Casimir bounds for spins 5/2 on a polyhedron of 7 quadrilaterals and 2 pentagons

All 12 sites have spin s = 5/2. H = Σ J Sᵢ·Sⱼ over 19 bonds:
J = 2 on 1–2, 1–9, 2–3, 2–10, 5–6, 6–7, 6–12, 7–8, 8–12, 9–10
J = 1 on 1–4, 3–4, 3–11, 4–5, 4–7, 5–11, 8–9, 10–11, 11–12
Bound E₀, the lowest of its 2.2×10⁹ energies, by splitting H into solvable pieces.

Bounds are rounded outwards (lower ones down, upper ones up). Gaps, the slack and its shares come from the printed numbers.

If H is a sum of pieces, E₀ is at least the sum of their lowest eigenvalues. S(A) sums the spins on the sites A, so S(A)² = Σ s(s+1) + 2Σ Sᵢ·Sⱼ. Two such spins of sizes a and b, coupled to c (written a ⊗ b → c), have S(A)·S(B) = [c(c+1) − a(a+1) − b(b+1)]/2. Images are under the 4 symmetries generated by (1 7)(2 6)(3 5)(8 9)(10 12) and (1 10)(4 11)(7 12).

Minimizing each bond, E₀ ≥ −10×2×(5/2)×(5/2 + 1) − 9×(5/2)×(5/2 + 1) = −253.75. That would need S₄·S(1,3,5,7) = −4×8.75 = −35, below its minimum −27.5.

A star is a site with some of its neighbours. A linear program shares the couplings among stars:
  S₄·S(1,3,5,7) ≥ −(5/2)×(10 + 1) = −27.5; likewise S₁₁·S(3,5,10,12)
  2 S₂·S(1,3,10) ≥ −2×(5/2)×(15/2 + 1) = −42.5; likewise S₆·S(5,7,12)
  0.5 S₈·S(7,9,12) ≥ −0.5×(5/2)×(15/2 + 1) = −10.625; likewise S₉·S(1,8,10)
  1.5 S₈·S(7,12) ≥ −1.5×(5/2)×(5 + 1) = −22.5; likewise S₉·S(1,10)
Pairs in several pieces get their full J: 1.5 + 0.5 = 2 on 1–9; 2×0.5 = 1 on 8–9 (and pairs equivalent by symmetry). So E₀ ≥ −2×27.5 − 2×42.5 − 2×10.625 − 2×22.5 = −206.25. Bicliques such as S(1,3)·S(2,4) gain nothing.

S(A)², S(B)² and S(A)·S(B) commute, so mixed pieces are solvable too, bonded or not:
  S₄·S(1,3,5,7) + (1/8) S(1,3,5,7)² is least at 5/2 ⊗ 10 → 15/2: (−55/2) + (1/8)×110 = −55/4 [2 images]
  −(1/4) S(1,9)·S(7,8) + (5/48) S(1,9)² + (5/48) S(7,8)² is least at 5 ⊗ 5 → 10: −(1/4)×25 + (5/48)×30 + (5/48)×30 = 0 [2 images]
  2 S₂·S(1,3,10) − (1/8) S(1,3,10)² is least at 5/2 ⊗ 15/2 → 5: 2×(−85/4) − (1/8)×(255/4) = −1615/32 [2 images]
  (3/4) S₈·S(7,9,12) + (1/8) S(7,9,12)² is least at 5/2 ⊗ 15/2 → 5: (3/4)×(−85/4) + (1/8)×(255/4) = −255/32 [2 images]
  (25/24) S₈·S(7,12) ≥ −(25/24)×(5/2)×(5 + 1) = −125/8; likewise S₉·S(1,10)
  −(1/4) S₁·S₅ ≥ −(1/4)×(5/2)×(5/2) = −25/16; likewise S₃·S₇, S₃·S₁₂ and S₅·S₁₀
  −(1/2) S₃·S₅ ≥ −(1/2)×(5/2)×(5/2) = −25/8
Pairs in several pieces get their full J: 1/4 − 1/4 = 0 on 1–3, 1–5, 1–7, 1–8, 1–10; 25/24 + 3/4 + 5/24 = 2 on 1–9; 2×1/4 − 1/2 = 0 on 3–5; 2×3/4 − 2×1/4 = 1 on 8–9 (and pairs equivalent by symmetry). Subtract the squares' s(s+1) terms, (11/6)×(35/4) = 385/24. So E₀ ≥ −2×55/4 − 2×1615/32 − 2×255/32 − 2×125/8 − 4×25/16 − 25/8 − 385/24 = −4825/24.

Any state's mean energy bounds E₀ from above. A collinear state with 2, 4, 6, 8, 9, 11 down frustrates 8–9 and gives −10×12.5 − 8×6.25 + 6.25 = −168.75. In a coupled state Sᵢ acts as gᵢS(A) (projection theorem), with g = 1 at first. Joining A to B adds the energy K times the product S(A)·S(B), where K = Σ J gᵢgⱼ over the bonds between them:
  Align S(1,3,10) to 15/2: g = 1/3.
  Align S(2,9) to 5: g = 1/2.
  Align S(4,11) to 5: g = 1/2.
  Align S(5,7,12) to 15/2: g = 1/3.
  Align S(6,8) to 5: g = 1/2.
  S(1,3,10) with S(2,9), 15/2 ⊗ 5 → 5/2: product (8.75 − 63.75 − 30)/2 = −42.5, K = 5×2×(1/3)×(1/2) = 5/3, energy −425/6; g scales by (63.75 − 42.5)/8.75 = 17/7 and −10/7.
  S(1,2,3,9,10) with S(4,11), 5/2 ⊗ 5 → 5/2: product (8.75 − 8.75 − 30)/2 = −15, K = 4×1×(1/2)×(17/21) = 34/21, energy −170/7; g scales by (8.75 − 15)/8.75 = −5/7 and 12/7.
  S(1,2,3,4,9,10,11) with S(6,8), 5/2 ⊗ 5 → 15/2: product (63.75 − 8.75 − 30)/2 = 12.5, K = 1×(1/2)×(25/49) = 25/98, energy 625/196; g scales by (8.75 + 12.5)/63.75 = 1/3 and 2/3.
  S(1,2,3,4,6,8,9,10,11) with S(5,7,12), 15/2 ⊗ 15/2 → 0: product (0 − 63.75 − 63.75)/2 = −63.75, K = 4×1×(2/7)×(1/3) + 5×2×(1/3)×(1/3) = 94/63, energy −3995/42.
So E₀ ≤ −425/6 − 170/7 + 625/196 − 3995/42 < −187.04, with S = 0.

method | certified E₀ | relative gap to −190.92
19 bonds | ≥ −253.75 | 33%
+ 62 stars | ≥ −206.25 | 8.0%
+ 7 bicliques | ≥ −206.25 | 8.0%
15 pieces as above | ≥ −201.05 | 5.3%
best mixed pieces found on pairs, ≤ 6 connected sites, stars or bicliques (0.4 s) | ≥ −200.00 | 4.8%
SDP, ⟨O†O⟩ ≥ 0 for O linear in the spins (24 moments, <0.1 s) | ≥ −236.70 | 24%
SDP, O quadratic (651 moments, 0.8 s) | ≥ −191.35 | 0.23%
collinear | ≤ −168.75 | 12%
coupled | ≤ −187.04 | 2.0%
matrix-product state (80 multiplets kept, S = 0, 2 s) | ≤ −190.92 | 0

Uncertified ⟨Sᵢ·Sⱼ⟩, averaged over images, in the matrix-product state (coupled state in brackets): −6.92 (−7.08) on 1–2, −6.06 (−6.07) on 1–4, −7.39 (−7.08) on 1–9, −7.03 (−7.08) on 2–3, −6.74 (−6.07) on 3–4, 2.92 (3.19) on 8–9. The last split's slack, −190.92 + 201.05 = 10.13, divides among its pieces by how far their means in that state (from unrounded correlations) exceed their minima:
piece | mean | minimum | share with images
0.75 S₈·S(7,9,12) + 0.125 S(7,9,12)² | −5.76 | −255/32 | 44%
2 S₂·S(1,3,10) − 0.125 S(1,3,10)² | −49.53 | −1615/32 | 19%
−0.25 S₁·S₅ | −1.21 | −1.5625 | 14%
−0.25 S(1,9)·S(7,8) + (5/48) S(1,9)² + (5/48) S(7,8)² | 0.54 | 0 | 11%
S₄·S(1,3,5,7) + 0.125 S(1,3,5,7)² | −13.46 | −13.75 | 6%
(25/24) S₈·S(7,12) | −15.40 | −15.625 | 4%
−0.5 S₃·S₅ | −2.82 | −3.125 | 3%
Rounding makes the shares total 101%.